Young-diagram inequalities for the SU(5) J₁–J₃ chain

For each n ∈ ℤ, the site aₙ has five states (colours), P swaps two sites, and

H = Σₙ [2 P(aₙ, aₙ₊₁) + P(aₙ, aₙ₊₃)].

Bound the ground-state energy per site, e, in exact rationals.

Bounds are rounded outwards (lower ones down, upper ones up). The gap and percentages come from the printed bounds.

Averaged over n, let x = ⟨P(aₙ, aₙ₊₁)⟩ and y = ⟨P(aₙ, aₙ₊₃)⟩, so that e = 2x + y. A block here is two groups of sites, with one coupling inside each and one between them. The sum P(A) of all swaps in a group equals Σ(column − row) over the boxes of its Young diagram, which has at most five rows and is written by row lengths. The swaps across are P(A; B) = P(A ∪ B) − P(A) − P(B), and α⊗β → γ gives the diagrams of A, B and A ∪ B. A block's lowest level is a linear inequality on the means, and a linear program combines these.

Single bonds give x ≥ −1 and y ≥ −1, so e ≥ −2 − 1 = −3. Such blocks of three, four, five or six gain nothing in x and y alone.

Bring in the uncoupled p = ⟨P(aₙ, aₙ₊₄)⟩, which must cancel in the end:
- 2P(a₁, a₅; a₂) − P(a₁, a₅) is least for [11]⊗[1] → [111], at 2(−3 + 1) − (−1) = −3, tied with [2]⊗[1] → [21], so 2x + 2y − p ≥ −3.
- P(a₁, a₃, a₅, a₆; a₂, a₄) − P(a₂, a₄) is least for [1111]⊗[2] → [21111], at (−9 + 6 − 1) − 1 = −5, tied with [211]⊗[11] → [21111], [211]⊗[2] → [2211] and [22]⊗[2] → [222], so 4x + 2y + p ≥ −5.
Then e = (1/2)x + (1/4)(2x + 2y − p) + (1/4)(4x + 2y + p) ≥ −1/2 − 3/4 − 5/4 = −5/2 = −2.5. An optimal point is x = −1, y = −1/2, p = 0.

Bring in the uncoupled q = ⟨P(aₙ, aₙ₊₂)⟩ and r = ⟨P(aₙ, aₙ₊₅)⟩, which must cancel in the end:
- 3P(a₁, a₂, a₆; a₃) − P(a₁, a₂, a₆) is least for [111]⊗[1] → [1111], at 3(−6 + 3) − (−3) = −6, tied with [21]⊗[1] → [211] and [3]⊗[1] → [31], so 2x + 3y − p + 3q − r ≥ −6.
- P(a₂, a₃, a₄, a₅; a₁, a₆) − P(a₁, a₆) is least for [1111]⊗[2] → [21111], at (−9 + 6 − 1) − 1 = −5, tied with [211]⊗[11] → [21111], [211]⊗[2] → [2211] and [22]⊗[2] → [222], so 2x + 2y + 2p + 2q − r ≥ −5.
- 3P(a₁, a₃, a₅; a₂, a₄, a₆) − P(a₁, a₃, a₅) − P(a₂, a₄, a₆) is least for [111]⊗[21] → [21111], at 3(−9 + 3 − 0) − (−3) − 0 = −15, tied with [21]⊗[111] → [21111], [21]⊗[21] → [2211] and [3]⊗[3] → [33], so 15x + 9y − 2p − 4q + 3r ≥ −15.
- 2P(a₁, a₃; a₂) − P(a₁, a₃) is least for [11]⊗[1] → [111], at 2(−3 + 1) − (−1) = −3, tied with [2]⊗[1] → [21], so 4x − q ≥ −3.
- 2P(a₁, a₆; a₃) − P(a₁, a₆) is least for [11]⊗[1] → [111], at 2(−3 + 1) − (−1) = −3, tied with [2]⊗[1] → [21], so 2y + 2q − r ≥ −3.
Then e = (1/16)(2x + 3y − p + 3q − r) + (3/32)(2x + 2y + 2p + 2q − r) + (1/16)(15x + 9y − 2p − 4q + 3r) + (3/16)(4x − q) + (1/32)(2y + 2q − r) ≥ −3/8 − 15/32 − 15/16 − 9/16 − 3/32 = −39/16 = −2.4375. An optimal point is x = −73/80, y = −49/80, p = −7/80, q = −13/20, r = 19/40.

All two-group blocks of up to six among seven consecutive sites, with 6 unknowns, give e ≥ −2.4374 from 6 inequalities, a separate certificate that is not printed. The uncoupled p, q and r were picked with hindsight, by trying subsets of the means in this program's certificate.

From above, take products of antisymmetrized blocks. A swap is −1 inside one, and between blocks its mean is the chance of equal colours. Periods of 1, 2, 3, 4 and 5 sites were searched.
- Single sites, repeated every two sites: give colour 1 to a₁ and colour 2 to a₂. Then x = 0 and y = 0, so e ≤ 0.
- Pairs, repeated every five sites: antisymmetrize a₂a₃ in colours {1, 2} and a₄a₅ in colours {3, 4}; give colour 5 to a₁. Then x = (3×0 − 2×1)/5 = −2/5 and y = 0, so e ≤ −4/5 = −0.8.
- Up to five sites, repeated every five sites: antisymmetrize a₁a₂a₃a₄a₅ in a singlet. Then x = (−4×1 + 1/5)/5 = −19/25 and y = (−2×1 + 3×1/5)/5 = −7/25, so e ≤ −9/5 = −1.8.

Numerically, weighted clusters of 7 sites certify e ≥ −2.262 (0.1 s), and a matrix-product state of bond dimension 32 certifies e ≤ −1.919 (11 s). The gap between the rational bounds −2.4374 (from all two-group blocks) and −9/5 is 0.637, about 25% of the best upper bound's depth below the infinite-temperature energy of 0.6.

The matrix-product state has x = −0.830, y = −0.258, p = 0.044, q = −0.473 and r = 0.251 (uncertified).